Building a superpotential for the hyperbolic screened Coulomb potential in four dimensions, one function at a time

In the continuum in four dimensions, H = −½∇² + V(r) in atomic units, with V(r) = −0.4/sinh(0.4r). Bound the lowest level E with ℓ = 0 by factorizing H. Errors are relative to the binding energy.

Bounds are rounded outwards (lower ones down, upper ones up). Errors come from the printed numbers, unless stated otherwise.

For ℓ = 0 and any φ(r), let A = d/dr − 3/(2r) + φ. On reduced radial functions H = ½A†A + L, where L = V + ½(φ′ + 3φ/r − φ²), so E ≥ inf L (Barta), as A†A ≥ 0. If the solution of Au = 0 has a finite norm and energy, it gives the upper bound ⟨L⟩. Maximizing inf L is a convex problem. Of 27 candidate terms, each step adds the one that does best and can be rounded and proved in interval arithmetic, with near ties going to the shorter formula. A few of the others, picked by rank, are compared with it, using unrounded and uncertified optima. The tables give each step's bounds, L at a few radii, and the time to round and prove the lower bound. Errors are measured from the middle of the node count's interval.

1. Alone, 1/(10 + r) leaves an error of 25%. Using e^(−0.1r) instead would make it 1.2 times as large, and using a constant instead would make it 1.6 times as large. With φ = 9/(10 + r), L = −0.4/sinh(0.4r) + 13.5/(r(10 + r)) − 45/(10 + r)² ≥ −0.201, tightest at r ≈ 2.1. Here u = r^(3/2) (10 + r)⁻⁹.
2. Adding e^(−0.2r) removes 99% of the error. That gain would be 99% as large with r/√(25 + r²), 74% with 1/(5 + r) and under 1% with 1/r. With φ = 16.44/(10 + r) − 0.977e^(−0.2r), L = −1.4655e^(−0.2r)/r + 0.0977e^(−0.2r) − 0.4/sinh(0.4r) + 24.66/(r(10 + r)) − 0.4772645e^(−0.4r) + 16.06188e^(−0.2r)/(10 + r) − 143.3568/(10 + r)² ≥ −0.16138, tightest at r ≈ 1.7 and 6.2. Here u = r^(3/2) (10 + r)^(−16.44) exp(−4.885e^(−0.2r)).
3. Adding r e^(−0.04r²) removes 46% of the error. That gain would be 94% as large with r/(25 + r²), 55% with e^(−0.1r) and under 1% with 1/r. With φ = 16.38/(10 + r) − 0.9713e^(−0.2r) + 0.00085r e^(−0.04r²), φ′ = −16.38/(10 + r)² + 0.19426e^(−0.2r) + 0.000034(25 − 2r²)e^(−0.04r²) and L ≥ −0.16128, tightest at r ≈ 2.2 and 5.3.
4. Adding a constant removes 76% of the error. That gain would be 83% as large with e^(−2r). With φ = 12.3/(10 + r) − 0.7453e^(−0.2r) + 0.00455r e^(−0.04r²) + 0.18198, φ′ = −12.3/(10 + r)² + 0.14906e^(−0.2r) + 0.000182(25 − 2r²)e^(−0.04r²) and L ≥ −0.161191, tightest at r ≈ 1.6 and 4.2.
5. Adding r/(25 + r²) removes 83% of the error. That gain would be 86% as large with r/√(4 + r²). With φ = 11/(10 + r) − 0.667e^(−0.2r) + 0.00369r e^(−0.04r²) + 0.233784 + 0.08033r/(25 + r²), φ′ = −11/(10 + r)² + 0.1334e^(−0.2r) + 0.0001476(25 − 2r²)e^(−0.04r²) − 0.08033(5 + r)(r − 5)/(25 + r²)² and L ≥ −0.1611675, tightest at r ≈ 1.1, 3.0 and 5.3.

A validated node count gives −0.161162799 < E < −0.161162798.
step | lower | error | upper | error | L(0.5) | L(1.4) | L(2.5) | L(4.1) | L(8) | time
1 | −0.201 | 25% | −0.1562 | 3.1% | 0.177 | −0.179 | −0.196 | −0.154 | −0.078 | 10 ms
2 | −0.16138 | 0.13% | −0.16116256 | 0.00015% | −0.16017 | −0.16132 | −0.16123 | −0.16102 | −0.16043 | 0.3 s
3 | −0.16128 | 0.073% | −0.16116243 | 0.00023% | −0.16032 | −0.16113 | −0.16126 | −0.16121 | −0.15971 | 0.1 s
4 | −0.161191 | 0.017% | −0.161162704 | 0.000059% | −0.161084 | −0.161189 | −0.161176 | −0.161189 | −0.160276 | 0.2 s
5 | −0.1611675 | 0.0029% | −0.161162784 | 9.0×10⁻⁶% | −0.1611125 | −0.1611656 | −0.1611667 | −0.1611663 | −0.161016 | 0.2 s

Refitting without one term multiplies the final unrounded error by 180 (1/(10 + r)), 150 (e^(−0.2r)), 14 (r e^(−0.04r²)), 23 (a constant) and 5.9 (r/(25 + r²)). At step 5 the dual optimum (uncertified), the lowest-energy distribution that these terms can't rule out, puts probabilities 0.278, 0.558 and 0.164 at r ≈ 1.10, 2.83 and 5.32. Its ⟨r⟩ ≈ 2.76 and ⟨V⟩ ≈ −0.421 compare with the true 2.76 and −0.421.